Weighted Anderson clusters for a spin-(½, 1, ½) Heisenberg strip with three sites, one triangle and one square per cell

Each cell n ∈ ℤ has spins aₙ, bₙ and cₙ of lengths ½, 1 and ½ (ħ = 1), and

H = Σₙ [aₙ·bₙ + aₙ·aₙ₊₁ + aₙ·bₙ₊₁ + bₙ·cₙ₊₁ + cₙ·cₙ₊₁ + cₙ·aₙ₊₂].

Bound the ground-state energy per cell, e, by sharing each coupling among its copies in a finite cluster, equally and then optimally.

Gaps come from the printed, rounded bounds.

If the translates of K add up to H, then e is at least K's lowest level. All bounds are verified and rounded outwards. On the consecutive sites a₁, b₁, c₁, a₂, b₂, c₂, a₃ (written a₁…a₃), equal shares give

K = (1/2) (a₁·b₁ + a₂·b₂ + a₁·a₂ + a₂·a₃) + a₁·b₂ + b₁·c₂ + c₁·c₂ + c₁·a₃.

The sectors of K begin at −3.352 for total spin ½ (19 multiplets), −3.001 for 3/2 (24), −2.002 for 5/2 (16), −0.033 for 7/2 (6) and 2.25 for 9/2 (1). So e ≥ −3.352.

The lowest multiplet has ⟨a₁·b₁⟩ = −0.40 and ⟨a₂·b₂⟩ = −0.97; ⟨a₁·a₂⟩ = 0.22 and ⟨a₂·a₃⟩ = −0.11. To first order, moving part of a positive coupling to a copy with a higher mean raises the level. Optimizing and rounding gives

K = 0.6 a₁·b₁ + 0.4 a₂·b₂ + 1.1 a₁·a₂ − 0.1 a₂·a₃ + a₁·b₂ + b₁·c₂ + c₁·c₂ + c₁·a₃.

The sectors of K begin at −3.161 for total spin ½, −3.135 for 3/2, −2.421 for 5/2, −0.405 for 7/2 and 2.25 for 9/2. So e ≥ −3.161.

Matrix-product states of bond dimension χ give e ≤ −1.650 (χ = 2), −2.036 (χ = 4), −2.064 (χ = 8), −2.115 (χ = 16), −2.176 (χ = 32) and −2.188 (χ = 48). For 8 of the 14 clusters tried, picked by their results, the table has the lower bound with equal shares, that level's total spin, and the bound with optimized shares. A gap is the distance to −2.188 as a fraction of |e| ≈ 2.188.

cluster | spins | states | equal shares | total spin | gap | optimized | gap | time
c₁…c₃ | 7 | 288 | −3.060 | 3/2 | 40% | −3.033 | 39% | 0.05 s
b₁…c₃ | 8 | 864 | −3.042 | ½ | 39% | −2.987 | 37% | 0.07 s
a₁…c₃ | 9 | 1728 | −2.924 | 1 | 34% | −2.887 | 32% | 0.2 s
b₁…a₄ | 9 | 1728 | −3.001 | 2 | 37% | −2.733 | 25% | 0.2 s
c₁…b₄ | 9 | 1728 | −2.846 | 1 | 30% | −2.731 | 25% | 0.2 s
a₁…a₄ | 10 | 3456 | −2.836 | 3/2 | 30% | −2.566 | 17% | 0.3 s
b₁…c₄ | 11 | 10368 | −2.599 | ½ | 19% | −2.507 | 15% | 0.6 s
c₁…a₅ | 11 | 6912 | −2.818 | 1 | 29% | −2.494 | 14% | 0.8 s

So −2.494 ≤ e ≤ −2.188. The lower bound comes from the row c₁…a₅, by a separate certificate that is not printed.

On c₁…a₅, the rounded shares below, listed from left to right, prove e ≥ −2.496. This cluster's −2.494 in the table above uses the shares before rounding. At the optimum, some state of the lowest level gives all copies of a term one mean. The means are uncertified.

term | copies' means at equal shares | new shares | common mean at the optimum | trial state
aₙ·bₙ | −0.54, −0.28, −0.60 | 0.25, 0.6, 0.15 | −0.447 | −0.830
aₙ·aₙ₊₁ | 0.06, 0.12, −0.45 | 0.68, 0.44, −0.12 | 0.010 | 0.049
aₙ·bₙ₊₁ | −0.78, −0.93 | 0.49, 0.51 | −0.708 | −0.250
bₙ·cₙ₊₁ | −0.89, −0.97 | 0.65, 0.35 | −0.791 | −0.873
cₙ·cₙ₊₁ | −0.64, −0.20, −0.004 | 0.02, 0.34, 0.64 | −0.220 | −0.061
cₙ·aₙ₊₂ | −0.08, −0.20, −0.26 | 0.4, 0.08, 0.52 | −0.338 | −0.223

Periodic rings have the uncertified energies per cell −2.0810 for 3 cells (above [−2.494, −2.188]) and −2.0938 for 4 (above).

With coupling J on cₙ·aₙ₊₂, the cluster a₁…a₃ has these rounded best shares. The upper bounds use χ ≤ 16.

J | equal-share bound | shares of aₙ·bₙ | aₙ·aₙ₊₁ | e ≥ | e ≤
0.25 | −2.879 | 0.65, 0.35 | 1.05, −0.05 | −2.686 | −2.081
0.5 | −3.025 | 0.6, 0.4 | 1.1, −0.1 | −2.831 | −2.086
1.5 | −3.701 | 0.6, 0.4 | 1.1, −0.1 | −3.512 | −2.217
2 | −4.059 | 0.6, 0.4 | 1.1, −0.1 | −3.872 | −2.378